The head of the 1 ← 0 band of ²³Na¹⁵N⁻

For the ⁴Σ⁻ state of ²³Na¹⁵N⁻, with electron spin ignored, let ρ = r/(2.339 Å) > 0 be the scaled bond length and z = 1 − 1/ρ. At rotational quantum number J, in cm⁻¹,

H_J = 0.3394(−d²/dρ² + J(J + 1)/ρ²) + V, V = 72200z² − 108000z³ − 31000z⁴ − 97000z⁵ + 950000z⁶.

The constant B = 0.3394 belongs to the reduced mass 9.0774 u. V was fitted to B3LYP/def2-TZVPPD energies from 2.03 to 2.98 Å (rms error 1 cm⁻¹ about its unrounded minimum) and made to keep a single well outside that range; the rounded numbers define H_J.

Its eigenvalues are E(v, J), v = 0, 1, …. The R branch has lines R(J) = E(1, J + 1) − E(0, J). Find a J at which they stop rising and turn back, and prove it. All claims are about this model, not about experiment.

Bounds, including derived ones, are rounded outwards (lower ones down, upper ones up). Widths come from the rounded bounds, not all of which are printed.

An uncertified grid solution has rotational constants B₀ = 0.336621 and B₁ = 0.331014. With m = J + 1 the lines are then near 304.71 + 0.667635m − 0.005607m², highest at J ≈ 58.54. The centrifugal term −4Dm³, with D = 0.3394²/72200 = 1.60×10⁻⁶, moves this to 53.46, and the grid's own lines peak at J = 52. A proof needs opposite signs for

R(52) − R(51) = E(1, 53) − E(1, 52) − E(0, 52) + E(0, 51),
R(53) − R(52) = E(1, 54) − E(1, 53) − E(0, 53) + E(0, 52).

Upper bounds alone decide neither. Sharp lower bounds up to v = 1 need a rough one on v = 2. Sturm's theorem gives V ≥ 39000(z + 0.007)² − 5 on z < 1. This Kratzer potential has the exact levels 39000·1.007²·(1 − g/n²) − 5, with g = 39000/0.3394 = 114908.662 and n = v + ½ + √(g + (J + ½)²). Hence E(2, 51) ≥ 1444.8 (n = 345.371568), E(2, 52) ≥ 1478.2 (n = 345.523195), E(2, 53) ≥ 1512.2 (n = 345.677669) and E(2, 54) ≥ 1546.8 (n = 345.834986).

At J = 53, the 2 functions ρ^(440.3 + k) exp(−430ρ), k = 0, 1, have Ritz values θ = 1105.77, 1394.52, rounded up. The residuals (H − θᵢ)φᵢ of the Ritz vectors have the Gram matrix

G ≈ [106.9, −76.40; −76.40, 392.3].

The distances to 1512.2 are d = 406.4, 117.7. Lehmann's lower bounds are the eigenvalues of the matrix form of Temple's formula,

θᵢδᵢⱼ − Gᵢⱼ/√(dᵢdⱼ) ≈ [1105.50, 0.35; 0.35, 1391.18],

namely E(0, 53) ≥ 1105.49 and E(1, 53) ≥ 1391.18.

The table's first two rows take their upper bounds from ρ^440.3 to ρ^441.3, times exp(−430ρ), and each later row adds one power at either end. Widths of enclosures are relative to 2B = 0.6788, the spacing of lines near the band's origin. Bounds that are not printed are kept to 7 decimals. Lehmann's times leave out optimizing the Kratzer potential and the exponents.

lower bounds | width of E(0, 53) | width of E(1, 53) | R(52) − R(51) | R(53) − R(52) | time
Kratzer | 5510% | 15200% | [−141, 141] | [−141, 141] | 200 ms
Lehmann, 2 functions | 41% | 492% | [−3.7, 3.7] | [−3.8, 3.7] | 20 ms
Lehmann, 4 functions | 0.82% | 443% | [−3.1, 3.1] | [−3.0, 3.1] | 20 ms
Lehmann, 6 functions | 0.083% | 1.8% | [−0.006, 0.022] | [−0.019, 0.007] | 30 ms
Lehmann, 8 functions | 0.00034% | 0.094% | [0.0071, 0.0084] | [−0.0074, −0.0059] | 30 ms
Lehmann, 10 functions | 1.5×10⁻⁵% | 0.0039% | [0.007764, 0.007817] | [−0.006635, −0.006579] | 40 ms
Lehmann, 12 functions | 1.5×10⁻⁵% | 4.4×10⁻⁵% | [0.0077905, 0.0077912] | [−0.0066068, −0.0066060] | 50 ms

Both signs are first decided with 8 functions. The last row gives

J | E(0, J) | E(1, J + 1) | R(J)
51 | [1036.8355435, 1036.8355436] | [1359.9811148, 1359.9811150] | [323.1455712, 323.1455715]
52 | [1070.9303182, 1070.9303183] | [1394.0836803, 1394.0836806] | [323.1533620, 323.1533624]
53 | [1105.6441374, 1105.6441375] | [1428.7908931, 1428.7908934] | [323.1467556, 323.1467560]

So the R branch of ²³Na¹⁵N⁻ turns back at J = 52, about 18.4 cm⁻¹ above the band's origin. The rigid estimate 58.54 is 7 lines too late, and the corrected one, 53.46, is 1 line too late.

Gaps and ratios use the printed bounds unless stated. Intermediate decimals and uncertified values are each rounded from full precision, but the formula for the lines and both estimates of J use the printed constants.